Blume–Capel model on the stretched triangular lattice, with J₁, J₂, J₃, h and D

The infinite stretched triangular lattice consists of the integer points (x, y) with x + y even, with metric R² = x² + 5y². Each site has a spin S = 0 or ±1, and H = Σ J SᵢSⱼ + Σ D Sᵢ² − Σ h Sᵢ, counting each pair once, with couplings labelled by symmetry class.

class | R² | example | pairs per site
1 | 4 | (0,0) to (2,0) | 1
2 | 6 | (0,0) to (1,1) | 2
3 | 14 | (0,0) to (3,1) | 2

Bound the ground-state energy per site, E₀, for (J₁, J₂, J₃, h, D) = (6, −3, 2, 1, 6), (20, −21, 4, 15, 29), (4, 1, 1, 6, 3) and (6, −2, 1, 1, 4).

With spatial averages M = ⟨S⟩, Q = ⟨S²⟩ and C = ⟨SᵢSⱼ⟩, the energy per site is E = J₁C₁ + 2J₂C₂ + 2J₃C₃ − hM + DQ. An inequality that holds in every state of a small cluster can be averaged over all the cluster's symmetry images. That makes it a linear constraint on these moments in any configuration, periodic or not. Below, a, b, c, … are the values on a cluster's sites, in order, and brackets give the classes of their pairs. Each step adds a constraint that the last optimum violates, and minimizes E again. The steps were picked from a wider search, with the final certificate known.

For (6, −3, 2, 1, 6), E = −M + 6Q + 6C₁ − 6C₂ + 4C₃. Term by term, E ≥ −17 at the moments (M, Q, C₁, C₂, C₃) = (1, 0, −1, 1, −1).
On the site a (0,0), the integer N = a has ⟨N⟩ = M and ⟨N²⟩ = Q, so N(N−1) ≥ 0 gives L₁ = −M + Q ≥ 0. It was −1 at the last optimum; now linear programming gives E ≥ −16 at (0, 0, −1, 1, −1).
On (0,0), (1,1) [in class 2], (a−b)(a−b−1) ≥ 0 gives L₂ = Q − C₂ ≥ 0. It was −1; now E ≥ −11 at (1, 1, −1, 1, −1).
On (0,0), (3,1) [in class 3], (a+b)(a+b−1) ≥ 0 gives L₃ = −M + Q + C₃ ≥ 0. It was −1; now E ≥ −10 at (0, 1, −1, 1, −1).
On the triangle a (0,0), b (2,0), c (1,1) [ab in class 1; ac, bc in 2], a² + b² + 2ab − ac − bc ≥ 0 in all 3³ states, so L₄ = Q + C₁ − C₂ ≥ 0. It was −1; now E ≥ −4 at (0, 1, −1, 0, −1).
On (−2,0), (0,0), (1,1) [ab in 1; bc in 2; ac in 3], a² + c² + ab + 2ac + bc ≥ 0 in all 3³ states, so L₅ = 2Q + C₁ + C₂ + 2C₃ ≥ 0. It was −1, but (0, 1, −1/2, 1/2, −1) still reaches −4.
On the sites of L₄, ab − ac − bc ≥ −1 in all 3³ states, so L₆ = 1 + C₁ − 2C₂ ≥ 0. It was −1/2; now E ≥ −11/4 at (−1/4, 1/2, 0, 1/2, −3/4).
On the sites of L₃, (a+b)(a+b+1) ≥ 0 gives L₇ = M + Q + C₃ ≥ 0. It was −1/2; now E ≥ −8/3 at (0, 2/3, −1/3, 1/3, −2/3).
The certificate is E + 8/3 = (7/6)L₃ + 2L₄ + (4/3)L₅ + (8/3)L₆ + (1/6)L₇, in which no term is negative. From above, a search of periodic cells suggests S = −1 where x ≡ 0, 1 mod 6; S = +1 for 3, 4; otherwise S = 0 (6-site cell). Per cell SᵢSⱼ sums to −2 over 6, 4 over 12 and −8 over 12 pairs, which matches the optimum, so E₀ = −8/3.
Relative to the ordering energy (a uniformly random configuration’s energy minus this one’s), 4 + 8/3 = 20/3, the gap went 215%, 200%, 125%, 110%, 20%, 20%, 1.3%, 0, and dropping one constraint reopens it to 13% (L₃), 20% (L₄), 20% (L₅), 20% (L₆) or 1.3% (L₇). For general couplings the multipliers are (2J₃ + 3h + 2D − 4J₁ − 4J₂)/6 on L₃, D − 2J₃ on L₄, (2J₁ + 2J₂ + 2J₃ − D)/3 on L₅, (J₁ − 2J₂ + 4J₃ − 2D)/3 on L₆ and (2J₃ + 2D − 4J₁ − 4J₂ − 3h)/6 on L₇. Varying h alone, the proof holds for −4/3 ≤ h ≤ 4/3.

For (20, −21, 4, 15, 29), E = −15M + 29Q + 20C₁ − 42C₂ + 8C₃. With L₁ to L₇, E ≥ −14 at (1/2, 1/2, 0, 1/2, 0).
On the sites of L₄, (a+b−c)(a+b−c−1) ≥ 0 gives L₈ = −M + 3Q + 2C₁ − 4C₂ ≥ 0. It was −1; now E ≥ −8 at (1, 1, 1, 1, 0).
On a (0,0), b (2,0), c (−1,1), d (3,1), add these lines, whose means follow the arrows:
  −(c + d) → −2M
  a² + b² + c² + d² → 4Q
  −3ab → −3C₁
  −2(ac + bd) → −4C₂
  2(ad + bc) → 4C₃
Over 3⁴ states the least sum is −1, so L₉ = 1 − 2M + 4Q − 3C₁ − 4C₂ + 4C₃ ≥ 0. It was −4; now E ≥ −36/5 at (1, 1, 1/5, 3/5, 0).
On the parallelogram a (0,0), b (2,0), c (−1,1), d (1,1), add:
  −(b + c) → −2M
  a² + b² + c² + d² → 4Q
  2(ab + cd) → 4C₁
  −2(ac + bd) − 3ad → −7C₂
Over 3⁴ states the least sum is −1, so L₁₀ = 1 − 2M + 4Q + 4C₁ − 7C₂ ≥ 0. It was −2/5; now E ≥ −48/7 at (1/7, 5/7, −1/7, 3/7, −4/7).
The certificate is E + 48/7 = (48/7)L₃ + (40/7)L₆ + (41/7)L₈ + (2/7)L₉ + (6/7)L₁₀. Take S = −1 where x ≡ 0, 1 mod 7; S = 0 for 2, 6; otherwise S = +1 (7-site cell). Per cell SᵢSⱼ sums to −1 over 7, 6 over 14 and −8 over 14 pairs, which matches the optimum, so E₀ = −48/7.
Relative to the ordering energy, 58/3 + 48/7 = 550/21, the gap went 27%, 4.4%, 1.3%, 0, and dropping one constraint reopens it to 9.5% (L₃), 2.8% (L₆), 1.1% (L₈), 4.4% (L₉) or 1.3% (L₁₀). The simpler choice of S = −1 where x ≡ 0, 1 mod 6; S = +1 for 3, 4; otherwise S = 0 (6-site cell) has moments (0, 2/3, −1/3, 1/3, −2/3), so the certificate's nonzero term is L₉ = 2/3, and it lies (2/7)·(2/3) = 4/21 above the lower bound.

For (4, 1, 1, 6, 3), E = −6M + 3Q + 4C₁ + 2C₂ + 2C₃. With L₁ to L₁₀, E ≥ −9 at (1, 1, −1, −1, 0).
On (0,0), (2,0) [in class 1], (a+b)(a+b−1) ≥ 0 gives L₁₁ = −M + Q + C₁ ≥ 0. It was −1; now E ≥ −5 at (1, 1, 0, −1, 0).
On a (−2,0), b (0,0), c (2,0), d (−1,1), e (1,1), add:
  −2(a + c + d + e) − 3b → −11M
  a² + b² + c² + d² + e² → 5Q
  2(ab + bc + de) → 6C₁
  2(bd + be) + ad + ce → 6C₂
  2(ae + cd) → 4C₃
Over 3⁵ states the least sum is −2, so L₁₂ = 2 − 11M + 5Q + 6C₁ + 6C₂ + 4C₃ ≥ 0. It was −10; now E ≥ −3/2 at (2/3, 1, −1/3, 1/3, 1/12).
On a (−2,0), b (0,0), c (2,0), d (1,1) [ab, bc in 1; cd in 2; ad in 3], −a − 2b − c + 2b² + 2ab + ad + 2bc − cd ≥ −2 in all 3⁴ states, so L₁₃ = 2 − 4M + 2Q + 4C₁ − C₂ + C₃ ≥ 0. It was −1/4; now E ≥ −51/35 at (1/5, 5/7, −18/35, 1/5, −13/35).
On the sites of L₁₂, add:
  −(d + e) − 5(a + c) − 9b → −21M
  9b² + a² + c² + d² + e² → 13Q
  10(ab + bc) + 2de → 22C₁
  −4(ad + bd + be + ce) → −16C₂
  2(ae + cd) → 4C₃
Over 3⁵ states the least sum is −10, so L₁₄ = 10 − 21M + 13Q + 22C₁ − 16C₂ + 4C₃ ≥ 0. It was −32/35; now E ≥ −13/9 at (1/9, 7/9, −2/3, 1/9, −1/3).
The certificate is E + 13/9 = (5/36)L₄ + (1/12)L₁₁ + (31/72)L₁₂ + (2/9)L₁₃ + (1/72)L₁₄. Take S = 0 where x ≡ 0, 2 mod 9; S = −1 for 1, 5, 6; otherwise S = +1 (9-site cell). Per cell SᵢSⱼ sums to −6 over 9, 2 over 18 and −6 over 18 pairs, which matches the optimum, so E₀ = −13/9.
Relative to the ordering energy, 2 + 13/9 = 31/9, the gap went 219%, 103%, 1.6%, 0.37%, 0, and dropping one constraint reopens it to 0.29% (L₄), 1.2% (L₁₁), 103% (L₁₂), 1.6% (L₁₃) or 0.37% (L₁₄). As M = 1/9 + (37/36)L₄ − (7/12)L₁₁ − (1/72)L₁₂ + (4/9)L₁₃ − (7/72)L₁₄, any configuration within ε of E₀ has 1/9 − 7ε ≤ M ≤ 1/9 + (37/5)ε.

For (6, −2, 1, 1, 4), E = −M + 4Q + 6C₁ − 4C₂ + 2C₃. With L₁ to L₁₄, E ≥ −23/8 at (−1/8, 1, −1, 0, −1/2).
On the sites of L₅, ab + ac + bc ≥ −1 in all 3³ states, so L₁₅ = 1 + C₁ + C₂ + C₃ ≥ 0. It was −1/2; now E ≥ −52/21 at (8/105, 4/5, −3/5, 1/5, −3/5).
On the sites of L₁₂, add:
  −(a + b + c + d + e) → −5M
  a² + b² + c² + d² + e² → 5Q
  2(ab + bc + de) → 6C₁
  2(ae + cd) → 4C₃
Over 3⁵ states the least sum is −2, so L₁₆ = 2 − 5M + 5Q + 6C₁ + 4C₃ ≥ 0. It was −8/21; now E ≥ −12/5 at (0, 4/5, −3/5, 1/5, −3/5).
The certificate is E + 12/5 = (13/5)L₄ + (1/5)L₅ + (6/5)L₆ + (4/5)L₁₅ + (1/5)L₁₆. Take S = 0 where x ≡ 0 mod 5; S = −1 for 1, 2; otherwise S = +1 (5-site cell). Per cell SᵢSⱼ sums to −3 over 5, 2 over 10 and −6 over 10 pairs, which matches the optimum, so E₀ = −12/5.
Relative to the ordering energy, 8/3 + 12/5 = 76/15, the gap went 9.4%, 1.5%, 0, and dropping one constraint reopens it to 22% (L₄), 0.79% (L₅), 6.2% (L₆), 7.9% (L₁₅) or 1.5% (L₁₆). For general couplings the multipliers are (4J₁ + 4J₂ − 12J₃ − 3h + 3D)/5 on L₄, (6J₃ + D − 2J₁ − 2J₂ − h)/5 on L₅, (8J₃ − J₁ − 6J₂ − 2D)/5 on L₆, (4J₁ + 4J₂ − 2J₃ − 2h − 2D)/5 on L₁₅ and h/5 on L₁₆. Varying D alone, the proof holds for 3 ≤ D ≤ 6.

The searches whose results were kept took 1 s.